A four-state model of the spin population of Ga in quartet GaSi, bounded by hand

GaSi has a bond of 2.44 Å, with z pointing from Ga to Si. Take the Coulomb Hamiltonian Ĥ of 7 electrons (38 more are frozen) in 8 orbitals: 10σ² 11σ² 12σ¹ 5π² of Hartree–Fock (ROHF) in cc-pVTZ, and the 3 virtual combinations closest to the STO-3G space. A is the spin population of Ga, n↑ − n↓ on that atom for the largest S_z. Atomic orbitals are the valence STO-3G functions, projected on the active orbitals and Löwdin-orthogonalized.

Keep only the ROHF determinant Φ and the normalized parts 11σ 5π → 12σ 6π of ĤΦ, 5π → 6π of AΦ and 11σ² → 6π² of ĤΦ. In that order, rounding defines a finite model. With rows separated by semicolons, the energy above Φ's, in 0.01 Eh, is
H = [0, 5, 0, 8; 5, 34, 6, −1; 0, 6, 24, 0; 8, −1, 0, 68],
and A = 0.8131 + 0.01B, with
B = [0, 0, 56, 0; 0, 88, −26, 0; 56, −26, 61, 0; 0, 0, 0, 0].
Enclose ⟨B⟩ in the lowest eigenvector ψ of H, whose eigenvalue is E₀. Bounds are rounded outwards.

The bounds on s² and 2sΔ, and the second proof's energy U, are rounded up before they are used. Widths and the percentage come from the printed numbers.

Without its first row and column, H has Gershgorin discs that start at 34 − 6 − 1 = 27, 24 − 6 = 18 and 68 − 1 = 67. By interlacing, its second eigenvalue is at least β = 18. The discs of B give −56 ≤ B ≤ 143. A trial vector with mean energy U and variance σ² is within an angle of ψ whose sine s obeys s² ≤ σ²/(σ² + (β − U)²). If B has mean b and variance Δ² in it, splitting ψ along and across it gives b − 2sΔ − s²(b + 56) ≤ ⟨B⟩ ≤ b + 2sΔ + s²(143 − b).

Φ itself has U = b = 0, σ² = 5² + 8² = 89 and Δ² = 56² = 3136. So s² ≤ 89/(89 + 18²) ≈ 0.216, 2sΔ ≤ 52.1, and ⟨B⟩ lies in [−65, 83].

First-order perturbation theory gives (1, −5/34, 0/24, −8/68), and 20 times that rounds to v = (20, −3, 0, −2). Then v·v = 413, Hv = (−31, 0, −18, 27) and Bv = (0, −264, 1198, 0), so U = −674/413 ≈ −1.63196, σ² = 2014/413 − U² ≈ 2.2132, b = 792/413 ≈ 1.918 and Δ² = 1504900/413 − b² ≈ 3640. So s² ≤ 2.2132/(2.2132 + 19.632²) ≈ 0.00571, 2sΔ ≤ 9.12, and ⟨B⟩ lies in [−8, 12].

Correcting each entry but the first by its residual over H_ii − U gives (20, −3 + 4.9/35.6, 18/25.6, −2 − 23.7/69.6), and 5 times that rounds to v = (100, −14, 4, −12). Then v·v = 10356, Hv = (−166, 60, 12, −2) and Bv = (224, −1336, 6208, 0), so U = −17368/10356 ≈ −1.677095, σ² = 31304/10356 − U² ≈ 0.21014, b = 65936/10356 ≈ 6.367 and Δ² = 40374336/10356 − b² ≈ 3858. So s² ≤ 0.21014/(0.21014 + 19.677²) ≈ 0.000543, 2sΔ ≤ 2.90, and ⟨B⟩ lies in [3.4, 9.4].

A second proof needs no gap. If H + λB − L is positive, its mean in ψ gives λ⟨B⟩ ≥ L − E₀ ≥ L − U, with U = −1.677 from the last v. Each L is just under the lowest eigenvalue of H + λB, found numerically, at the best of 12 round λ of each sign. For λ = 0.005 and L = −1.6561 that matrix is [1.6561, 5, 0.28, 8; 5, 36.0961, 5.87, −1; 0.28, 5.87, 25.9611, 0; 8, −1, 0, 69.6561]. Eliminating from the last row up, exactly but shown rounded, leaves [0.7373, 5.11485, 0.28; 5.11485, 36.08174, 5.87; 0.28, 5.87, 25.9611], then [0.73428, 5.05154; 5.05154, 34.75449], and finally 0.73428 − 5.05154²/34.75449 ≈ 4×10⁻⁵. All pivots are positive, so ⟨B⟩ ≥ (−1.6561 + 1.677)/0.005 = 4.18.

For λ = −0.005 and L = −1.7161 that matrix is [1.7161, 5, −0.28, 8; 5, 35.2761, 6.13, −1; −0.28, 6.13, 25.4111, 0; 8, −1, 0, 69.7161]. Eliminating from the last row up, exactly but shown rounded, leaves [0.79809, 5.11475, −0.28; 5.11475, 35.26176, 6.13; −0.28, 6.13, 25.4111], then [0.79501, 5.1823; 5.1823, 33.783], and finally 0.79501 − 5.1823²/33.783 ≈ 4×10⁻⁵. All pivots are positive, so ⟨B⟩ ≤ (−1.7161 + 1.677)/(−0.005) = 7.82.

The second proof's interval is 1.6 times narrower than the first proof's best. Together they put ⟨B⟩ in [4.18, 7.82], and this model's ⟨A⟩ in [0.8549, 0.8913]. Diagonalization (uncertified) gives E₀ = −1.6819, a second eigenvalue of 21.4 against β = 18, and ⟨B⟩ = 5.989, of whose size the width is 61%. With all ⁴A₂ states of these orbitals, ⟨A⟩ would be 0.927; the bounds cover neither the truncation nor the rounding.